A sum of squares for free fermions on a graph of six sites and nine bonds

The c are fermion operators, and n = c†c. There are N particles. Enclose the lowest eigenvalue E₀ of
  (a) H = n₁ + n₅ − (c†₁c₂ − 2c†₁c₃ + 3c†₁c₄ + c†₂c₅ + c†₃c₄ − 2c†₃c₆ + 3c†₄c₅ + c†₄c₆ − 2c†₅c₆ + h.c.); N = 4
  (b) H = 4n₂ − (3c†₁c₂ + 3c†₁c₃ + 3c†₁c₄ − 2c†₂c₅ + c†₃c₄ + 3c†₃c₆ − 2c†₄c₅ + c†₄c₆ − 2c†₅c₆ + h.c.); N = 2

Bounds are rounded outwards (lower ones down, upper ones up). Unless stated otherwise, percentages come from the rounded numbers as printed.

(a) The aim is to write the energy as a constant plus squares A†A, whose means cannot be negative. H is unchanged by complex conjugation and the site permutation (1 5)(3 6). Average the ground state over the group that these generate, and write ≃ between operators that then have equal means. Then H ≃ 2n₁ − 4c†₁c₂ + 8c†₁c₃ − 12c†₁c₄ − 4c†₃c₄ + 4c†₃c₆. Take
  A₁ = 15c₁ − 3c₂ + 10c₃ − 12c₄ + 4c₅ + 4c₆
    A₁†A₁ = 225n₁ + 9n₂ + 100n₃ + 144n₄ + 16n₅ + 16n₆ − (45c†₁c₂ − 150c†₁c₃ + 180c†₁c₄ − 60c†₁c₅ − 60c†₁c₆ + 30c†₂c₃ − 36c†₂c₄ + 12c†₂c₅ + 12c†₂c₆ + 120c†₃c₄ − 40c†₃c₅ − 40c†₃c₆ + 48c†₄c₅ + 48c†₄c₆ − 16c†₅c₆ + h.c.) ≃ 241n₁ + 9n₂ + 116n₃ + 144n₄ − 114c†₁c₂ + 332c†₁c₃ − 456c†₁c₄ + 120c†₁c₅ + 200c†₁c₆ − 84c†₂c₃ + 72c†₂c₄ − 336c†₃c₄ + 80c†₃c₆
  A₂ = c†₁ + 2c†₄ + c†₅
    A₂†A₂ = 6 − n₁ − 4n₄ − n₅ − (2c†₁c₄ + c†₁c₅ + 2c†₄c₅ + h.c.) ≃ 6 − 2n₁ − 4n₄ − 8c†₁c₄ − 2c†₁c₅
  A₃ = 4c†₂ + 4c†₃ + 2c†₄ + 5c†₅ − 6c†₆
    A₃†A₃ = 97 − 16n₂ − 16n₃ − 4n₄ − 25n₅ − 36n₆ − (16c†₂c₃ + 8c†₂c₄ + 20c†₂c₅ − 24c†₂c₆ + 8c†₃c₄ + 20c†₃c₅ − 24c†₃c₆ + 10c†₄c₅ − 12c†₄c₆ − 30c†₅c₆ + h.c.) ≃ 97 − 25n₁ − 16n₂ − 52n₃ − 4n₄ − 40c†₁c₂ + 60c†₁c₃ − 20c†₁c₄ − 40c†₁c₆ + 16c†₂c₃ − 16c†₂c₄ + 8c†₃c₄ + 48c†₃c₆
  (Σn − 4) ≃ −4 + 2n₁ + n₂ + 2n₃ + n₄, whose mean is 0
Let W = A₁†A₁ + 50A₂†A₂ + 5A₃†A₃ + 73(Σn − 4), and compare it with the energy term by term:
operator | coefficient in W | in 80H
c†₁c₂ | −114 + 5·(−40) = −314 | −320
c†₁c₃ | 332 + 5·60 = 632 | 640
c†₁c₄ | −456 + 50·(−8) + 5·(−20) = −956 | −960
c†₃c₄ | −336 + 5·8 = −296 | −320
c†₃c₆ | 80 + 5·48 = 320 | 320
n₁ | 241 + 50·(−2) + 5·(−25) + 73·2 = 162 | 160
c†₁c₅ | 120 + 50·(−2) = 20 | 0
c†₁c₆ | 200 + 5·(−40) = 0 | 0
n₂ | 9 + 5·(−16) + 73 = 2 | 0
c†₂c₃ | −84 + 5·16 = −4 | 0
c†₂c₄ | 72 + 5·(−16) = −8 | 0
n₃ | 116 + 5·(−52) + 73·2 = 2 | 0
n₄ | 144 + 50·(−4) + 5·(−4) + 73 = −3 | 0
1 | 50·6 + 5·97 + 73·(−4) = 493 | 0
So 80H ≃ W − 493 − 2n₁ − 2n₂ − 2n₃ + 3n₄ − 6c†₁c₂ + 8c†₁c₃ − 4c†₁c₄ − 20c†₁c₅ + 4c†₂c₃ + 8c†₂c₄ − 24c†₃c₄. As ⟨W⟩ ≥ 0 and products of n's have means in [0, 1] and the other terms in [−½, ½], E₀ ≥ (−493 − 2 − 2 − 2 − 3 − 4 − 2 − 10 − 2 − 4 − 12)/80 = −67/10 = −6.7.

For an upper bound, take the state (unnormalized; a ket lists its sites' occupations, and its own creation operators stand in the order of those sites):
  |111100⟩ − 2|111010⟩ + 4|111001⟩ − 3|110110⟩ + 4|110101⟩ + 2|110011⟩ + |101101⟩ − 4|011110⟩ + 7|011101⟩ + 4|011011⟩ + |010111⟩ + |001111⟩ on sites 1, 2, 3, 4, 5 and 6, with ⟨c†₁c₂⟩ = ⟨c†₂c₅⟩ = 7/134, ⟨c†₁c₃⟩ = ⟨c†₅c₆⟩ = −24/67, ⟨c†₁c₄⟩ = ⟨c†₄c₅⟩ = 17/67, ⟨c†₃c₄⟩ = ⟨c†₄c₆⟩ = 13/67, ⟨c†₃c₆⟩ = −2/67, ⟨n₁⟩ = ⟨n₅⟩ = 51/134
This gives −4·(7/134) + 8·(−24/67) − 12·(17/67) − 4·(13/67) + 4·(−2/67) = −470/67 from the hopping and 2·(51/134) = 51/67 from the site terms. So ⟨H⟩ = −419/67 ≤ −6.2537.

Hence −6.7 ≤ E₀ ≤ −6.2537, a gap of 6.4% of the energy that the trial state gains by hopping (7.015). Numerically (uncertified) E₀ ≈ −6.3276, so the lower bound has 83% of the slack. Of the unrounded lower bound's slack in the ground state, in shares rounded to add up, the squares in turn hold 2%, 5%, under 1%, and the leftover terms 93%.

(b) H is unchanged by complex conjugation. Average the ground state over the group that this generates, and write ≃ between operators that then have equal means. Then H ≃ 4n₂ − 6c†₁c₂ − 6c†₁c₃ − 6c†₁c₄ + 4c†₂c₅ − 2c†₃c₄ − 6c†₃c₆ + 4c†₄c₅ − 2c†₄c₆ + 4c†₅c₆. Take
  A₁ = 9c₂ − 6c₄ + c₆
    A₁†A₁ = 81n₂ + 36n₄ + n₆ − (54c†₂c₄ − 9c†₂c₆ + 6c†₄c₆ + h.c.) ≃ 81n₂ + 36n₄ + n₆ − 108c†₂c₄ + 18c†₂c₆ − 12c†₄c₆
  A₂ = 3c₁ − 6c₃ + 4c₅ + 6c₆
    A₂†A₂ = 9n₁ + 36n₃ + 16n₅ + 36n₆ − (18c†₁c₃ − 12c†₁c₅ − 18c†₁c₆ + 24c†₃c₅ + 36c†₃c₆ − 24c†₅c₆ + h.c.) ≃ 9n₁ + 36n₃ + 16n₅ + 36n₆ − 36c†₁c₃ + 24c†₁c₅ + 36c†₁c₆ − 48c†₃c₅ − 72c†₃c₆ + 48c†₅c₆
  A₃ = 9c₁ − 10c₂ − 2c₃ − 7c₄ − 6c₅
    A₃†A₃ = 81n₁ + 100n₂ + 4n₃ + 49n₄ + 36n₅ − (90c†₁c₂ + 18c†₁c₃ + 63c†₁c₄ + 54c†₁c₅ − 20c†₂c₃ − 70c†₂c₄ − 60c†₂c₅ − 14c†₃c₄ − 12c†₃c₅ − 42c†₄c₅ + h.c.) ≃ 81n₁ + 100n₂ + 4n₃ + 49n₄ + 36n₅ − 180c†₁c₂ − 36c†₁c₃ − 126c†₁c₄ − 108c†₁c₅ + 40c†₂c₃ + 140c†₂c₄ + 120c†₂c₅ + 28c†₃c₄ + 24c†₃c₅ + 84c†₄c₅
  A₄ = 6c†₁ + 2c†₂ + 6c†₃ + 5c†₄ − 4c†₅ + 4c†₆
    A₄†A₄ = 133 − 36n₁ − 4n₂ − 36n₃ − 25n₄ − 16n₅ − 16n₆ − (12c†₁c₂ + 36c†₁c₃ + 30c†₁c₄ − 24c†₁c₅ + 24c†₁c₆ + 12c†₂c₃ + 10c†₂c₄ − 8c†₂c₅ + 8c†₂c₆ + 30c†₃c₄ − 24c†₃c₅ + 24c†₃c₆ − 20c†₄c₅ + 20c†₄c₆ − 16c†₅c₆ + h.c.) ≃ 133 − 36n₁ − 4n₂ − 36n₃ − 25n₄ − 16n₅ − 16n₆ − 24c†₁c₂ − 72c†₁c₃ − 60c†₁c₄ + 48c†₁c₅ − 48c†₁c₆ − 24c†₂c₃ − 20c†₂c₄ + 16c†₂c₅ − 16c†₂c₆ − 60c†₃c₄ + 48c†₃c₅ − 48c†₃c₆ + 40c†₄c₅ − 40c†₄c₆ + 32c†₅c₆
  (Σn − 2) = −2 + n₁ + n₂ + n₃ + n₄ + n₅ + n₆, whose mean is 0
Let W = 2A₁†A₁ + 4A₂†A₂ + 2A₃†A₃ + 3A₄†A₄ − 90(Σn − 2):
operator | in W | in 72H
c†₁c₂ | 2·(−180) + 3·(−24) = −432 | −432
c†₁c₃ | 4·(−36) + 2·(−36) + 3·(−72) = −432 | −432
c†₁c₄ | 2·(−126) + 3·(−60) = −432 | −432
c†₂c₅ | 2·120 + 3·16 = 288 | 288
c†₃c₄ | 2·28 + 3·(−60) = −124 | −144
c†₃c₆ | 4·(−72) + 3·(−48) = −432 | −432
c†₄c₅ | 2·84 + 3·40 = 288 | 288
c†₄c₆ | 2·(−12) + 3·(−40) = −144 | −144
c†₅c₆ | 4·48 + 3·32 = 288 | 288
n₂ | 2·81 + 2·100 + 3·(−4) − 90 = 260 | 288
c†₂c₄ | 2·(−108) + 2·140 + 3·(−20) = 4 | 0
c†₂c₆ | 2·18 + 3·(−16) = −12 | 0
n₄ | 2·36 + 2·49 + 3·(−25) − 90 = 5 | 0
n₆ | 2 + 4·36 + 3·(−16) − 90 = 8 | 0
n₁ | 4·9 + 2·81 + 3·(−36) − 90 = 0 | 0
c†₁c₅ | 4·24 + 2·(−108) + 3·48 = 24 | 0
c†₁c₆ | 4·36 + 3·(−48) = 0 | 0
n₃ | 4·36 + 2·4 + 3·(−36) − 90 = −46 | 0
c†₃c₅ | 4·(−48) + 2·24 + 3·48 = 0 | 0
n₅ | 4·16 + 2·36 + 3·(−16) − 90 = −2 | 0
c†₂c₃ | 2·40 + 3·(−24) = 8 | 0
1 | 3·133 − 90·(−2) = 579 | 0
So 72H ≃ W − 579 + 28n₂ + 46n₃ − 5n₄ + 2n₅ − 8n₆ − 24c†₁c₅ − 8c†₂c₃ − 4c†₂c₄ + 12c†₂c₆ − 20c†₃c₄. Thus E₀ ≥ (−579 − 5 − 8 − 12 − 4 − 2 − 6 − 10)/72 = −313/36 ≥ −8.6945.

For an upper bound, take the state:
  |110000⟩ + 3|101000⟩ + 3|100100⟩ − 6|100010⟩ + 7|100001⟩ + |011000⟩ − 2|010010⟩ + 2|010001⟩ − 4|001010⟩ + 4|001001⟩ − 4|000110⟩ + 4|000101⟩ on sites 1, 2, 3, 4, 5 and 6, with ⟨c†₁c₂⟩ = 29/177, ⟨c†₁c₃⟩ = 17/59, ⟨c†₁c₄⟩ = 52/177, ⟨c†₂c₅⟩ = −2/177, ⟨c†₃c₄⟩ = 41/177, ⟨c†₃c₆⟩ = 23/177, ⟨c†₄c₅⟩ = −6/59, ⟨c†₄c₆⟩ = 7/59, ⟨c†₅c₆⟩ = −26/59, ⟨n₂⟩ = 10/177
This gives −6·(29/177) − 6·(17/59) − 6·(52/177) + 4·(−2/177) − 2·(41/177) − 6·(23/177) + 4·(−6/59) − 2·(7/59) + 4·(−26/59) = −482/59 from the hopping and 4·(10/177) = 40/177 from the site terms. So ⟨H⟩ = −1406/177 ≤ −7.9435.

Hence −8.6945 ≤ E₀ ≤ −7.9435, a gap of 9.2% of the energy that the trial state gains by hopping (8.169). Numerically E₀ ≈ −8.0119, so the lower bound has 91% of the slack. The squares hold 1%, 1%, under 1%, 5%, and the leftover terms 93%.